Local energies of the spin-(3/2, ½) XYZ bond-alternating chain with single-ion anisotropy

Each cell n ∈ ℤ has spins aₙ and bₙ of lengths 3/2 and ½ (ħ = 1), and

H = Σₙ [−aˣₙbˣₙ − 0.75 aʸₙbʸₙ − 2 aᶻₙbᶻₙ + bˣₙaˣₙ₊₁ + 0.75 bʸₙaʸₙ₊₁ + 2 bᶻₙaᶻₙ₊₁ − 0.25 (aᶻₙ)²].

Bound the ground-state energy per cell, e, by Barta's inequality with Jastrow functions.

Bounds are rounded outwards (lower ones down, upper ones and ⟨H⟩ up), but values after ≈ are rounded to the nearest. Gaps come from the printed bounds.

Turning a₁, b₁, a₃, b₃, … by π about z leaves no positive off-diagonal element. The ground state is then nonnegative, so for any ψ > 0, e is an average of the local energy Hψ/ψ per cell over configurations, and at least its minimum. For spins of length s and z component m, put ψ = φ Π √binomial(2s, s + m). A step from m to m ± 1 then contributes s ∓ m in place of a square root. A pattern lists the sites in the order a₁, b₁, a₂, … and repeats. Single and double arrows are m = ±½ and ±3/2.

For φ = 1 the local energy is −0.9375 on ⇑↑, −3.1875 on ⇑↓, −1.1875 on ↑↑, −1.9375 on ↑↓, −3.8125 on ⇑↑↓↓ and −5.0625 on ⇑↑⇓↓, and a search of all patterns finds nothing lower than −5.0625.

For φ = Πₙ u^((aᶻₙ)²), lowering aᶻₙ and lowering bᶻₙ multiplies φ by u^(−2aᶻₙ + 1); lowering aᶻₙ and raising bᶻₙ, by u^(−2aᶻₙ + 1); lowering bᶻₙ and lowering aᶻₙ₊₁, by u^(−2aᶻₙ₊₁ + 1); lowering bᶻₙ and raising aᶻₙ₊₁, by u^(2aᶻₙ₊₁ + 1) (with the values before the move).

pattern | local energy | at u = 9/5
⇑↑ | −0.5625 − 0.375u⁻² | −0.6782
⇑↓ | −0.5625 − 2.625u⁻² | −1.3727
↑↑ | −0.3125 − 0.875u² | −3.1475
↑↓ | −1.8125 − 0.125u² | −2.2175
⇑↑↓↓ | −2.8125 − 0.75u⁻² − 0.25u² | −3.8540
⇑↑⇓↓ | −3.5625 − 1.5u⁻² | −4.0255
↑↑↓↓ | −2.0625 − 0.5u² | −3.6825

Each piece of the local energy depends on at most two consecutive spins, so a configuration is a path through overlapping words, and the lowest is a cycle. The table shows a few, including the lowest from a search of them all, the pattern ⇑↑⇓↓, so e ≥ −1739/432 ≈ −4.0255.

For φ = Πₙ u^((aᶻₙ)²) v^(2 aᶻₙbᶻₙ) w^(2 bᶻₙaᶻₙ₊₁), lowering aᶻₙ and lowering bᶻₙ multiplies φ by u^(−2aᶻₙ + 1) v^(−2aᶻₙ + 1) w^(−2bᶻₙ₋₁ − 2aᶻₙ₊₁); lowering aᶻₙ and raising bᶻₙ, by u^(−2aᶻₙ + 1) v^(2aᶻₙ − 1) w^(−2bᶻₙ₋₁ + 2aᶻₙ₊₁); lowering bᶻₙ and lowering aᶻₙ₊₁, by u^(−2aᶻₙ₊₁ + 1) v^(−2aᶻₙ − 2bᶻₙ₊₁) w^(−2aᶻₙ₊₁ + 1); lowering bᶻₙ and raising aᶻₙ₊₁, by u^(2aᶻₙ₊₁ + 1) v^(−2aᶻₙ + 2bᶻₙ₊₁) w^(−2aᶻₙ₊₁ − 1).

pattern | local energy | at u = 3/2, v = 5/4, w = 5/7
⇑↑ | −0.5625 − 0.1875(u⁻²v⁻⁴w⁻² + u⁻²v⁻²w⁻⁴) | −0.8343
⇑↓ | −0.5625 − 1.3125(u⁻²v²w⁴ + u⁻²v⁴w²) | −1.5264
↑↑ | −0.0625 − 0.125(v⁻² + w⁻²) − 0.4375(u²v⁻² + u²w⁻²) | −2.9469
↑↓ | −0.0625 − 0.875(w² + v²) − 0.0625(u²w² + u²v²) | −2.1676
⇑↑⇓↓ | −3.5625 − 1.3125u⁻²v⁻⁴w² − 0.1875u⁻²v⁻²w⁴ | −3.6983
⇑↓↓↓ | −0.3125 − 0.65625(u⁻²w² + u⁻²v²) − 0.0625(w² + v²) − 0.21875(u²v⁻²w⁴ + u²v⁴w⁻²) | −3.4838
↑↑↑↓↓↓↓↑ | 0.3125 − 0.5w⁻² − 0.21875(u²v⁻²w⁻² + u²v⁻² + u²v²w⁻²) − 0.03125u²v² | −3.2171

With words of four spins, the search finds no cycle below the pattern ⇑↑⇓↓, so e ≥ −3.6983.

A matrix-product state of bond dimension 16 gives e ≤ −3.65451. Each row below optimizes one factor for every product of z components of its type and of even degree. Distances count places in the order above. The factors printed above were simplified, so a row of the same type can do better. A gap is the distance to −3.65451 as a fraction of that bound's depth below the infinite-temperature energy of −0.3125.

products | factors | e ≥ | gap | some lowest patterns | ⟨H⟩ in ψ | time
one site | 1 | −3.959 | 9.1% | ⇑↑⇓↓, ↑↑↓↓ | −1.303 | 0.01 s
pairs, distance ≤ 1 | 3 | −3.683 | 0.85% | ⇑↑⇓↓, ↑↑⇓↑, ↑↑↑↓↓↓↓↑ | −2.772 | 0.02 s
pairs, distance ≤ 2 | 5 | −3.676 | 0.64% | ⇑↑⇓↓, ⇑↓↓↓, ↑↑⇓↑ | −3.093 | 0.03 s
pairs, distance ≤ 3 | 7 | −3.669 | 0.43% | ⇑↑, ⇑↑⇓↓, ↑↓↓↑ | −3.186 | 0.1 s
pairs, distance ≤ 4 | 9 | −3.669 | 0.43% | ⇑↑, ⇓↓, ⇑↑⇓↓ | not computed | 1 s
degree ≤ 4, distance ≤ 2 | 13 | −3.6586 | 0.12% | ⇑↑↓↑, ⇑↑⇓↓, ⇑↓↓↓ | −3.492 | 0.4 s
degree ≤ 4, distance ≤ 3 | 25 | −3.65524 | 0.022% | ⇑↑↑↓, ⇑↑↓↑, ⇑↑⇓↓ | −3.570 | 3 s

So local energies and that state give −3.65524 ≤ e ≤ −3.65451. The lower bound comes from the optimized factors of the row “degree ≤ 4, distance ≤ 3”, by a separate certificate that is not printed. For comparison, locally translation-invariant density matrices on five spins give e ≥ −3.65469 (0.7 s), a gap of 0.00018, which is 4.1 times narrower than the 0.00073 of local energies. Altogether, with those density matrices, −3.65469 ≤ e ≤ −3.65451.